Sharing the kinetic energy among the terms of a Coulomb, logarithmic and linear potential for charmonium

In the continuum in three dimensions, H = −0.625∇² + V(r), in GeV and GeV⁻¹, for two quarks of mass 1.6, with V(r) = −0.25/r + 0.4 ln r + 0.1r. Bound the lowest level E for ℓ = 0, ℓ = 1 and ℓ = 3 by splitting H into three one-term problems. Errors, in brackets, are relative to the kinetic energy.

Bounds are rounded outwards (lower ones down, upper ones up), and the scaled levels ε are rounded down. Errors come from the printed numbers.

Give each term a share x of T = −0.625∇². The lowest level of a sum is at least the sum of the lowest levels, which by scaling are 0.1ε/x for −0.25/r, 0.4[ε − ½ ln(0.64/x)] for 0.4 ln r and 0.625·0.16^(2/3) x^(1/3) ε for 0.1r. Each ε is the level for coefficients of unit size. It depends on λ, where the centrifugal term is (λ² − ¼)/r². For −1/r, ε = −1/(1 + 2λ)². Validated node counts bound ε from below in the other cases. The best shares make ⟨T⟩ equal in the pieces' own ground states. Next, λ²/r² can have its own shares y, so that a piece's kinetic part is proportional to x(−d²/dr² − 1/(4r²)) + yλ²/r², and its own λ is λ√(y/x). The best y make the pieces agree on ⟨1/r²⟩ too. Moments are uncertified, as is a piece's slack, which is its energy in the true state minus its lowest level. Errors are measured from the middle of the true level's interval.

For ℓ = 0, λ = 0.5, and the true level has 0.54647183 < E < 0.54647184, ⟨T⟩ ≈ 0.385 and ⟨1/r²⟩ ≈ 1.03. With ε = −0.25, 1.04433 and 2.3381, equal shares give −0.0750 + 0.2873 + 0.2986, or E ≥ 0.510 (9.5%), and ⟨T⟩ ≈ 0.225, 0.600 and 0.299. Shares 0.255, 0.518 and 0.227 give −0.09804 + 0.37543 + 0.26272, or E ≥ 0.5401 (1.7%), with ⟨T⟩ ≈ 0.384, 0.386 and 0.386, and ⟨1/r²⟩ ≈ 1.23, 1.00 and 0.891. With both kinds of share:
term | x | y | own λ | ε | level | ⟨1/r²⟩ | share of slack
−0.25/r | 0.18 | 0.349 | 0.69622 | −0.174711 | −0.09706 | 1.04 | 57%
0.4 ln r | 0.55 | 0.484 | 0.46904 | 1.01884 | 0.37723 | 1.03 | 3%
0.1r | 0.27 | 0.167 | 0.39323 | 2.21648 | 0.26388 | 1.04 | 40%
This sums to E ≥ 0.5440 (0.64%), so y removes 61% of the error. The radial function exp(−½(r/b)²) has ⟨H⟩ ≈ 0.9375/b² − 0.282095/b + 0.00729799 + 0.4 ln b + 0.112838b. At b = 1.57 that is 0.3803 − 0.1797 + 0.1877 + 0.1772, so E ≤ 0.566 (5.1%). The radial function exp(−½(r/b)^1.4) has ⟨H⟩ ≈ 0.44758209/b² − 0.207207014/b + 0.146005645 + 0.4 ln b + 0.16464761b. At b = 1.08 that is 0.38372950 − 0.19185835 + 0.17679006 + 0.17781942, so E ≤ 0.5464807 (0.0023%).

For ℓ = 1, λ = 1.5, and the true level has 1.00652797 < E < 1.00652798, ⟨T⟩ ≈ 0.398 and ⟨1/r²⟩ ≈ 0.188. With ε = −0.0625, 1.64114 and 3.36125, equal shares give −0.0188 + 0.5260 + 0.4293, or E ≥ 0.936 (18%), and ⟨T⟩ ≈ 0.0563, 0.600 and 0.429. Shares 0.125, 0.502 and 0.373 give −0.05000 + 0.60788 + 0.44569, or E ≥ 1.0035 (0.76%), with ⟨T⟩ ≈ 0.400, 0.398 and 0.398, and ⟨1/r²⟩ ≈ 0.213, 0.191 and 0.179. With both kinds of share:
term | x | y | own λ | ε | level | ⟨1/r²⟩
−0.25/r | 0.067 | 0.151 | 2.2519 | −0.0330131 | −0.049273 | 0.190
0.4 ln r | 0.473 | 0.517 | 1.5682 | 1.67141 | 0.608089 | 0.189
0.1r | 0.46 | 0.332 | 1.2743 | 3.14512 | 0.447215 | 0.189
This sums to E ≥ 1.00603 (0.13%), so y removes 84% of the error. The radial function r exp(−½(r/b)^1.5) has ⟨H⟩ ≈ 0.75927093967/b² − 0.13539324/b + 0.27907671 + 0.4 ln b + 0.2159704b. At b = 1.38 that is 0.39869299 − 0.09811104 + 0.40791011 + 0.29803915, so E ≤ 1.0065313 (0.00084%).

For ℓ = 3, λ = 3.5, and the true level has 1.5530351 < E < 1.5530352, ⟨T⟩ ≈ 0.477 and ⟨1/r²⟩ ≈ 0.0509. With ε = −0.015625, 2.28414 and 5.05092, equal shares give −0.0047 + 0.7832 + 0.6451, or E ≥ 1.423 (27%), and ⟨T⟩ ≈ 0.0141, 0.600 and 0.645. Shares 0.0572, 0.419 and 0.5238 give −0.02732 + 0.82894 + 0.74998, or E ≥ 1.5516 (0.30%), with ⟨T⟩ ≈ 0.478, 0.477 and 0.477, and ⟨1/r²⟩ ≈ 0.0546, 0.0518 and 0.0499. With both kinds of share:
term | x | y | own λ | ε | level | ⟨1/r²⟩
−0.25/r | 0.026 | 0.0635 | 5.4698 | −0.00701498 | −0.026981 | 0.0508
0.4 ln r | 0.36 | 0.433 | 3.8385 | 2.36141 | 0.829491 | 0.0509
0.1r | 0.614 | 0.5035 | 3.1694 | 4.79305 | 0.750403 | 0.0509
This sums to E ≥ 1.55291 (0.026%), so y removes 91% of the error. The radial function r³ exp(−½(r/b)^1.6) has ⟨H⟩ ≈ 1.4372339/b² − 0.0935756/b + 0.40892663 + 0.4 ln b + 0.2883079b. At b = 1.74 that is 0.4747106 − 0.0537791 + 0.6304807 + 0.5016557, so E ≤ 1.553068 (0.0069%).